The vorticity at which a superconducting disc nucleates in a non-uniform field

The linearized Ginzburg–Landau operator H = (−i∇ − A)² + 4r² acts on the continuum disc r < 1, with ∂ψ/∂r = 0 at r = 1. The field is B = −2 + 4r², so A_φ = −r + r³. Which angular factor e^(imφ) has the lowest level E, and what is E?

Bounds are rounded outwards (lower ones down, upper ones up). Gaps come from the printed numbers.

The enclosed flux is Φ = −r² + r⁴ quanta, and sector m has the potential (m − Φ)²/r² + 4r². Since −0.25 ≤ Φ ≤ 0, any m < −1 or m > 0 has a higher potential everywhere than the nearer of those two, and can't be lowest. Put x = r² and write the radial function as r^|m| f(x). For f > 0 obeying the boundary conditions, a sector's lowest level lies within the range of Hf/f (Barta). When its numerator and denominator are expanded in x^j(1 − x)^(n − j), with n the larger degree, Hf/f is a weighted mean of the ratios of their coefficients. Numerical solutions suggest separating the sectors at 4.

m = 0: Hf = −4x f″ − 4f′ + (5x − 2x² + x³)f, with f′(1) = 0.
  f = 3 − 2x + x², f′ = −2 + 2x,
  Hf/f = (8 − x − 16x² + 12x³ − 4x⁴ + x⁵)/(3 − 2x + x²).
The ratios are 8/3 ≈ 2.67, 39/13 ≈ 3.00, 60/23 ≈ 2.61, 38/21 ≈ 1.81, 8/10 ≈ 0.80, 0/2 ≈ 0.00, all below 4.

m = −1: Hf = −4x f″ − 8f′ − (2 − 7x + 2x² − x³)f, with f′(1) = −½f(1).
  f = 8 − 7x + 4x² − x³, f′ = −7 + 8x − 3x²,
  Hf/f = (40 − 26x − 25x² + 52x³ − 22x⁴ + 6x⁵ − x⁶)/(8 − 7x + 4x² − x³).
The ratios are 40/8 ≈ 5.00, 214/41 ≈ 5.22, 445/89 ≈ 5.00, 492/105 ≈ 4.69, 324/71 ≈ 4.56, 128/26 ≈ 4.92, 24/4 ≈ 6.00, all above 4.

So the ground state has m = 0. Polynomials fitted to flatten Hf/f about the numerical energies, checked exactly, for it and for m = −1, which lies about 3.06 higher:
degree | E ≥ | E ≤ | m = −1 level ≥ | ≤ | E's gap/splitting | seconds
3 | 1.92 | 2.07 | 4.89 | 5.21 | 0.049 | 0.01
4 | 1.993 | 2.006 | 5.042 | 5.080 | 0.0042 | 0.02
6 | 1.99993 | 2.00007 | 5.06131 | 5.06169 | 4.6e-5 | 0.02
8 | 1.99999955 | 2.00000044 | 5.0614993 | 5.0615018 | 2.9e-7 | 0.03

The candidate sectors' lowest levels are about 5.062 (m = −1) and 2.000 (m = 0).

The lowest sector as B is scaled:
factor | m | lower | upper
0.3 | 0 | 1.9219 | 1.9220
0.55 | 0 | 1.9401 | 1.9402
0.85 | 0 | 1.9761 | 1.9762
1 | 0 | 1.9999 | 2.0001
1.1 | 0 | 2.0180 | 2.0181